A particle in a polyomino of 13 squares

· A B C D ·
· E F G H I
J K L · · ·
M · · · · ·

A to M are unit squares. Bound the lowest eigenvalue λ of the continuum −∇² in the lettered region, with ψ = 0 on its walls. Then bound the probabilities of some well-occupied squares.

Bounds, including those on probabilities, are rounded outwards (lower ones down, upper ones up). Gaps and the probabilities' ranges come from the printed bounds.

Enlarging the region lowers λ, so the enclosing 6×4 box gives λ ≥ π²(1/36 + 1/16) ≥ 0.8910. Rounding it into a disc of the same area 13 also lowers it (Faber–Krahn), so λ ≥ 2.4048²π/13 ≥ 1.397. Along a wall-to-wall chord of length ℓ, the kinetic energy is at least π²/ℓ² per unit probability. Summed over the axis-parallel chords through a point, 1/ℓ² is 1/25 + 1/9 = 34/225 in E and F; 1/16 + 1/9 = 25/144 in A and B; 1/9 + 1/9 = 2/9 in K and L; 1/25 + 1/4 = 29/100 in G and H; 1/16 + 1/4 = 5/16 in C and D; 1/9 + 1/4 = 13/36 in J; and no less in I and M. So λ ≥ 34π²/225 ≥ 1.491.

The inscribed 4×2 rectangle ABCDEFGH gives λ ≤ 5π²/16 ≤ 3.085. A better trial state mixes the normalized ground states of two rectangles, each extended by zero: u₁ on ABCDEFGH (4×2, level 3.085) and u₂ on ABEFKL (2×3, level 3.565). Where they overlap, (∫uᵢuⱼ, ∫∇uᵢ·∇uⱼ) is (0.486, 0.834) for u₁u₂. These are rounded to the safe side, and ψ = 5u₁ + 3u₂ has ∫ψ² ≥ 48.58 and ∫|∇ψ|² ≤ 134.23, so λ ≤ 2.764.

Hersch's method gives each shared edge its own number p, and adds p∫ψ² over that edge to the energy on one side and −p∫ψ² on the other, which changes nothing in total. Each square then separates into intervals with these Robin coefficients at their ends (∞ at walls), and λ is at least the lowest square's level. The table gives each interval's two coefficients and its ground state, with rounded constants and coordinates measured within the square, and adds up the exact levels, each rounded down.

square | x ends: ground state | y ends: ground state | level ≥
A | (∞, −0.61): sin(1.04x) | (−0.53, ∞): sin(1.13(1−y)) | 1.082 + 1.284 = 2.366
B | (0.61, 0.25): cos(0.882x − 0.61) | (−0.4, ∞): sin(1.26(1−y)) | 0.777 + 1.598 = 2.375
C | (−0.25, 0.93): sin(0.603(1−x) + 0.57) | (−0.22, ∞): sin(1.42(1−y)) | 0.363 + 2.007 = 2.370
D | (−0.93, ∞): sin(0.455(1−x)) | (−0.15, ∞): sin(1.47(1−y)) | 0.207 + 2.158 = 2.365
E | (∞, −0.41): sin(1.26x) | (0.33, 0.53): cos(0.891y − 0.35) | 1.575 + 0.794 = 2.369
F | (0.41, 0.76): cos(1.02x − 0.38) | (1.23, 0.4): cos(1.15y − 0.82) | 1.043 + 1.327 = 2.370
G | (−0.76, 0.9): sinh(0.721(1−x) + 1.1) | (∞, 0.22): sin(1.70y) | −0.521 + 2.888 = 2.367
H | (−0.9, 2.76): sinh(0.624(1−x) + 0.23) | (∞, 0.15): sin(1.66y) | −0.389 + 2.758 = 2.369
I | (−2.76, ∞): sinh(2.74(1−x)) | (∞, ∞): sin(πy) | −7.491 + 9.869 = 2.378
J | (∞, −1.96): sinh(1.87x) | (2.76, ∞): sin(2.42(1−y)) | −3.493 + 5.863 = 2.370
K | (1.96, −0.34): sin(0.781x + 0.38) | (∞, −0.33): sin(1.33y) | 0.609 + 1.761 = 2.370
L | (0.34, ∞): sin(1.76(1−x)) | (∞, −1.23): sinh(0.850y) | 3.102 − 0.723 = 2.379
M | (∞, ∞): sin(πx) | (∞, −2.76): sinh(2.74y) | 9.869 − 7.491 = 2.378

Hence λ ≥ 2.365, set by D. Subdividing tightens this. Each row below uses the optimal p on its grid for the lower bound, and Rayleigh–Ritz with piecewise biquadratic functions for the upper one. Graded parts grow as 1:3:5:… from both ends.

parts per side | numbers p | functions | lower | upper | gap/upper | time
1 | 16 | 33 | 2.371 | 2.542 | 6.7% | 20 ms
2 equal | 84 | 169 | 2.439 | 2.520 | 3.2% | 30 ms
4 equal | 376 | 753 | 2.477 | 2.514 | 1.5% | 60 ms
8 equal | 1584 | 3169 | 2.495 | 2.511 | 0.64% | 0.2 s
8 graded | 1584 | 3169 | 2.5012 | 2.5098 | 0.34% | 0.2 s
16 graded | 6496 | 12993 | 2.5070 | 2.5095 | 0.10% | 0.9 s

The certificate's 2.365 closes 86% of the gap between the chords' 1.491 and the upper bound 2.5095.

Add a potential ±v where the ground state has probability P. As a trial state it gives λ(±v) ≤ λ ± vP, so with λ ≤ 2.5095, Hersch's lower bounds on λ(+v) and λ(−v) confine P.

place | v | λ(+v) ≥ | λ(−v) ≥ | proved range of P | best trial state
F | 0.5 | 2.6570 | 2.3414 | 29.5% to 33.7% | 31.5%
B | 0.5 | 2.5817 | 2.4213 | 14.4% to 17.7% | 16.1%
E | 0.5 | 2.5672 | 2.4345 | 11.5% to 15.0% | 13.2%
G | 0.5 | 2.5600 | 2.4419 | 10.1% to 13.6% | 11.8%